Binary alloy on the AlB₂-type lattice, with V₁, V₂, V₃, V₃′, ε_A and ε_B

The infinite AlB₂-type lattice consists of the integer points (x, y, z) with z even and x − y divisible by 3 (type A), or z odd and x − y not divisible by 3 (type B), with metric R² = 2x² + 2xy + 2y² + z². Each site has an occupation n = 0 or 1, and H = Σ V nᵢnⱼ, counting each pair once, with couplings labelled by symmetry class. A solute atom also costs ε_A on type A and ε_B on type B. A solute atom has n = 1, and a host atom n = 0.

class | R² | example | pairs per site
1 | 2 | (1,0,1) to (0,1,1), B–B | 1
2 | 3 | (0,0,0) to (1,0,1), A–B | 4
3 | 4 | (1,0,−1) to (1,0,1), B–B | 2/3
3′ | 4 | (0,0,0) to (0,0,2), A–A | 1/3

Bound the least energy per site E₀ at each concentration θ from 0 to 1, for (V₁, V₂, V₃, V₃′, ε_A, ε_B) = (4, 3, 1, 2, 0, 4), (12, 2, 8, 3, 6, 0), (6, 4, 2, 3, 6, 0), (6, 2, 1, 2, 0, 3) and (4, 3, 2, 2, 0, 1).

With spatial averages θ = ⟨n⟩ and P = ⟨nᵢnⱼ⟩, the energy per site is E = V₁P₁ + 4V₂P₂ + (2/3)V₃P₃ + (1/3)V₃′P₃′ + (1/3)ε_A θ_A + (2/3)ε_B θ_B. An inequality that holds in every state of a small cluster can be averaged over all the cluster's symmetry images. That makes it a linear constraint on these moments in any configuration, periodic or not. Below, a, b, c, … are the values on a cluster's sites, in order, and brackets give the classes of their pairs. Coexisting domains of two structures attain the chord between their points (θ, E). Kanamori's method proves a chord to be E₀ by writing E minus the chord as a sum of nonnegative terms. Overall θ = (θ_A + 2θ_B)/3.

For (4, 3, 1, 2, 0, 4), E = (8/3)θ_B + 4P₁ + 12P₂ + (2/3)P₃ + (2/3)P₃′. A search of periodic cells suggests these structures, with moments (θ_A, θ_B, P₁, P₂, P₃, P₃′):
I: the pure host; (0, 0, 0, 0, 0, 0); θ = 0, E = 0
II: solute atoms only where z ≡ 0 mod 4 (6-site cell, space group P6/mmm); (1/2, 0, 0, 0, 0, 0); θ = 1/6, E = 0
III: solute atoms on type A and host atoms on type B; (1, 0, 0, 0, 0, 1); θ = 1/3, E = 2/3
IV: host atoms on type A and solute atoms on type B; (0, 1, 1, 0, 1, 0); θ = 2/3, E = 22/3
V: host atoms only where z ≡ 0 mod 4 (6-site cell, space group P6/mmm); (1/2, 1, 1, 1/2, 1, 0); θ = 5/6, E = 40/3
VI: the pure solute; (1, 1, 1, 1, 1, 1); θ = 1, E = 20

Chord I–II is exact, as E = (8/3)θ_B + 4P₁ + 12P₂ + (2/3)P₃ + (2/3)P₃′ ≥ 0.
On the pair a (0,0,0), b (0,0,2) [types AA; in class 3′], L₁ = ⟨(1−a)(1−b)⟩ = 1 − 2θ_A + P₃′ ≥ 0.
Chord II–III is exact, as E − (4θ − 2/3) = (2/3)L₁ + 4P₁ + 12P₂ + (2/3)P₃ ≥ 0.
On (0,0,0), (1,0,1) [types AB; in class 2], L₂ = ⟨(1−a)(1−b)⟩ = 1 − θ_A − θ_B + P₂ ≥ 0.
On the triangle a (0,0,0), b (1,0,1), c (0,0,2) [types ABA; ab, bc in class 2; ac in 3′], the integer N = a+b+c has ⟨N⟩ = 2θ_A + θ_B and ⟨N²⟩ = 2θ_A + θ_B + 4P₂ + 2P₃′, so (N−1)(N−2) ≥ 0 gives L₃ = 1 − 2θ_A − θ_B + 2P₂ + P₃′ ≥ 0.
On (1,0,−1), (0,0,0), (1,0,1) [types BAB; ab, bc in 2; ac in 3], (a+b+c−1)(a+b+c−2) ≥ 0 gives L₄ = 1 − θ_A − 2θ_B + 2P₂ + P₃ ≥ 0.
On (0,0,0), (1,0,1), (0,1,1) [types ABB; bc in 1; ab, ac in 2], (a+b+c−1)(a+b+c−2) ≥ 0 gives L₅ = 1 − θ_A − 2θ_B + P₁ + 2P₂ ≥ 0.
Chord III–IV is exact, as E − (20θ − 6) = (2/3)L₂ + (2/3)L₃ + (2/3)L₄ + 4L₅ + (2/3)P₂ ≥ 0.
On (1,0,−1), (1,0,1) [types BB; in class 3], L₆ = ⟨(1−a)(1−b)⟩ = 1 − 2θ_B + P₃ ≥ 0.
On (1,0,1), (0,1,1) [types BB; in class 1], L₇ = ⟨(1−a)(1−b)⟩ = 1 − 2θ_B + P₁ ≥ 0.
Chord IV–V is exact, as E − (36θ − 50/3) = 12L₂ + (2/3)L₆ + 4L₇ + (2/3)P₃′ ≥ 0.
Chord V–VI is exact, as E − (40θ − 20) = (2/3)L₁ + 12L₂ + (2/3)L₆ + 4L₇ + (8/3)(1 − θ_B) ≥ 0.

The formation energies E − 20θ are −10/3 (II), −6 (III), −6 (IV) and −10/3 (V). A linear program at fixed θ also bounds E₀, starting from the range that the one-site moments leave each term alone (Fréchet's inequalities). At the θ of II, III, IV and V these already give E₀ ≥ 0, 2/3, 22/3 and 40/3, which they attain. The L add nothing there.

For (12, 2, 8, 3, 6, 0), E = 2θ_A + 12P₁ + 8P₂ + (16/3)P₃ + P₃′. The candidates are:
I: θ = 0, E = 0
VII: solute atoms only where 4x − 4y + 3z ≡ 1, 11 mod 12 (6-site cell, space group P6₃/mmc); (0, 1/2, 0, 0, 0, 0); θ = 1/3, E = 0
VIII: solute atoms only where 4x − 4y + 3z ≡ 0, 5, 7 mod 12 (6-site cell, space group P-3m1); (1/2, 1/2, 0, 1/4, 0, 0); θ = 1/2, E = 3
IX: host atoms only where 4x − 4y + 3z ≡ 1, 11 mod 12 (6-site cell, space group P6₃/mmc); (1, 1/2, 0, 1/2, 0, 1); θ = 2/3, E = 7
VI: θ = 1, E = 85/3

Chord I–VII is exact, as E = 2θ_A + 12P₁ + 8P₂ + (16/3)P₃ + P₃′ ≥ 0.
Chord VII–VIII is exact, as E − (18θ − 6) = 4L₄ + (4/3)L₆ + (2/3)L₇ + (34/3)P₁ + P₃′ ≥ 0.
Chord VIII–IX is exact, as E − (24θ − 9) = L₁ + 4L₄ + (4/3)L₆ + (8/3)L₇ + (28/3)P₁ ≥ 0.
Chord IX–VI is exact, as E − (64θ − 107/3) = L₁ + 8L₂ + (16/3)L₆ + 12L₇ + (28/3)(1 − θ_A) ≥ 0.
The formation energies E − (85/3)θ are −85/9 (VII), −67/6 (VIII) and −107/9 (IX).

For (6, 4, 2, 3, 6, 0), E = 2θ_A + 6P₁ + 16P₂ + (4/3)P₃ + P₃′. The candidates are:
I: θ = 0, E = 0
VII: θ = 1/3, E = 0
IV: θ = 2/3, E = 22/3
V: θ = 5/6, E = 49/3
VI: θ = 1, E = 79/3

Chord I–VII is exact, as E = 2θ_A + 6P₁ + 16P₂ + (4/3)P₃ + P₃′ ≥ 0.
Chord VII–IV is exact, as E − (22θ − 22/3) = (4/3)L₄ + 4L₅ + 2L₇ + (16/3)P₂ + P₃′ ≥ 0.
Chord IV–V is exact, as E − (54θ − 86/3) = 16L₂ + (4/3)L₆ + 6L₇ + (16/3)(1 − θ_B) + P₃′ ≥ 0.
Chord V–VI is exact, as E − (60θ − 101/3) = L₁ + 16L₂ + (4/3)L₆ + 6L₇ + (28/3)(1 − θ_B) ≥ 0.
The formation energies E − (79/3)θ are −79/9 (VII), −92/9 (IV) and −101/18 (V).

For (6, 2, 1, 2, 0, 3), E = 2θ_B + 6P₁ + 8P₂ + (2/3)P₃ + (2/3)P₃′. The candidates are:
I: θ = 0, E = 0
II: θ = 1/6, E = 0
III: θ = 1/3, E = 2/3
VIII: θ = 1/2, E = 3
IX: θ = 2/3, E = 17/3
VI: θ = 1, E = 52/3

Chord I–II is exact, as E = 2θ_B + 6P₁ + 8P₂ + (2/3)P₃ + (2/3)P₃′ ≥ 0.
Chord II–III is exact, as E − (4θ − 2/3) = (2/3)L₃ + 6P₁ + (20/3)P₂ + (2/3)P₃ ≥ 0.
Chord III–VIII is exact, as E − (14θ − 4) = (2/3)L₃ + (2/3)L₄ + (8/3)L₅ + (10/3)P₁ ≥ 0.
Chord VIII–IX is exact, as E − (16θ − 5) = (2/3)L₁ + (2/3)L₄ + (10/3)L₅ + (1/3)L₇ + (7/3)P₁ ≥ 0.
Chord IX–VI is exact, as E − (35θ − 53/3) = (2/3)L₁ + 8L₂ + (2/3)L₆ + 6L₇ + (7/3)(1 − θ_A) ≥ 0.
The formation energies E − (52/3)θ are −26/9 (II), −46/9 (III), −17/3 (VIII) and −53/9 (IX).

For (4, 3, 2, 2, 0, 1), E = (2/3)θ_B + 4P₁ + 12P₂ + (4/3)P₃ + (2/3)P₃′. The candidates are:
I: θ = 0, E = 0
II: θ = 1/6, E = 0
VII: θ = 1/3, E = 1/3
IV: θ = 2/3, E = 6
V: θ = 5/6, E = 12
VI: θ = 1, E = 56/3

Chord I–II is exact, as E = (2/3)θ_B + 4P₁ + 12P₂ + (4/3)P₃ + (2/3)P₃′ ≥ 0.
On the tetrahedron a (0,0,0), b (1,0,1), c (0,1,1), d (0,0,2) [types ABBA; bc in 1; ab, ac, bd, cd in 2; ad in 3′], N = a+b+c+d has ⟨N⟩ = 2θ_A + 2θ_B and ⟨N²⟩ = 2θ_A + 2θ_B + 2P₁ + 8P₂ + 2P₃′, so (N−1)(N−2) ≥ 0 gives L₈ = 1 − 2θ_A − 2θ_B + P₁ + 4P₂ + P₃′ ≥ 0.
Chord II–VII is exact, as E − (2θ − 1/3) = (1/3)L₈ + (11/3)P₁ + (32/3)P₂ + (4/3)P₃ + (1/3)P₃′ ≥ 0.
Chord VII–IV is exact, as E − (17θ − 16/3) = (4/3)L₄ + 3L₅ + (1/3)L₇ + (2/3)L₈ + (2/3)P₂ ≥ 0.
Chord IV–V is exact, as E − (36θ − 18) = 12L₂ + (4/3)L₆ + 4L₇ + (2/3)(1 − θ_B) + (2/3)P₃′ ≥ 0.
Chord V–VI is exact, as E − (40θ − 64/3) = (2/3)L₁ + 12L₂ + (4/3)L₆ + 4L₇ + (10/3)(1 − θ_B) ≥ 0.
The formation energies E − (56/3)θ are −28/9 (II), −53/9 (VII), −58/9 (IV) and −32/9 (V).

The searches whose results were kept took 0.8 s.